Local energies of the spin-½ Ising J₁–J₃ chain with a field along x

Each site n ∈ ℤ has a spin Sₙ of length ½ (ħ = 1), and

H = Σₙ [SᶻₙSᶻₙ₊₁ − 0.25 SᶻₙSᶻₙ₊₃ − 0.75 Sˣₙ].

Bound the ground-state energy per site, e, by Barta's inequality with Jastrow functions.

Bounds are rounded outwards (lower ones down, upper ones and ⟨H⟩ up), but a fraction's decimal after ≈ is rounded to the nearest. Gaps come from the printed bounds.

No off-diagonal element in the z basis is positive. The ground state is then nonnegative, so for any ψ > 0, e is an average of the local energy Hψ/ψ per site over configurations, and at least its minimum.

For ψ = 1 the local energy is −0.1875 on the repeated pattern ↑, −0.5625 on ↑↓, −25/48 on ↑↑↓ and −0.375 on ↑↑↑↓, and a search of all patterns finds nothing lower than −0.5625.

For ψ = Πₙ u^(2 SᶻₙSᶻₙ₊₁), lowering Sᶻₙ multiplies ψ by u^(−2Sᶻₙ₋₁ − 2Sᶻₙ₊₁) (with the values before the move).

pattern | local energy | at u = 7/9
↑ | 0.1875 − 0.375u⁻² | −0.4324
↑↓ | −0.1875 − 0.375u² | −0.4144
↑↑↓ | −19/48 − 0.125u² | −0.4715
↑↑↑↓ | −0.1875 − 0.09375(u⁻² + u²) | −0.3992

Each piece of the local energy depends on at most four consecutive spins, so a configuration is a path through overlapping words, and the lowest is a cycle. The table shows a few, including the lowest from a search of them all, the pattern ↑↑↓, so e ≥ −611/1296 ≈ −0.4715.

A matrix-product state of bond dimension 32 gives e ≤ −0.41693. Each row below optimizes one factor for every product of z components of its type and of even degree. The factors printed above were simplified, so a row of the same type can do better. A gap is the distance to −0.41693 as a fraction of |e| ≈ 0.41693.

products | factors | e ≥ | gap | some lowest patterns | ⟨H⟩ in ψ | time
pairs, distance ≤ 1 | 1 | −0.468 | 12% | ↑, ↑↑↓ | −0.4139 | 0.01 s
pairs, distance ≤ 2 | 2 | −0.468 | 12% | ↑, ↑↓, ↑↑↓ | −0.4070 | 0.01 s
pairs, distance ≤ 3 | 3 | −0.432 | 3.6% | ↑↓, ↑↑↑↓↓↓, ↑↑↑↑↓↓↓↓ | −0.41626 | 0.01 s
pairs, distance ≤ 4 | 4 | −0.4222 | 1.3% | ↑↓, ↑↑↑↑↓, ↑↑↑↓↓ | −0.41686 | 0.02 s
pairs, distance ≤ 5 | 5 | −0.4201 | 0.76% | ↑↓, ↑↑↓, ↑↓↓ | −0.41690 | 0.05 s
pairs, distance ≤ 6 | 6 | −0.4201 | 0.76% | ↑↓, ↑↑↓, ↑↓↓ | not computed | 0.1 s
degree ≤ 4, distance ≤ 5 | 15 | −0.4182 | 0.30% | ↑, ↑↓, ↑↓↓↓ | −0.41693 | 0.1 s
degree ≤ 4, distance ≤ 6 | 26 | −0.4181 | 0.28% | ↑↓, ↑↑↓↓, ↑↓↓↓ | not computed | 0.5 s

So local energies and that state give −0.4181 ≤ e ≤ −0.41693. The lower bound comes from the optimized factors of the row “degree ≤ 4, distance ≤ 6”, by a separate certificate that is not printed. For comparison, locally translation-invariant density matrices on six spins give e ≥ −0.4183 (0.1 s).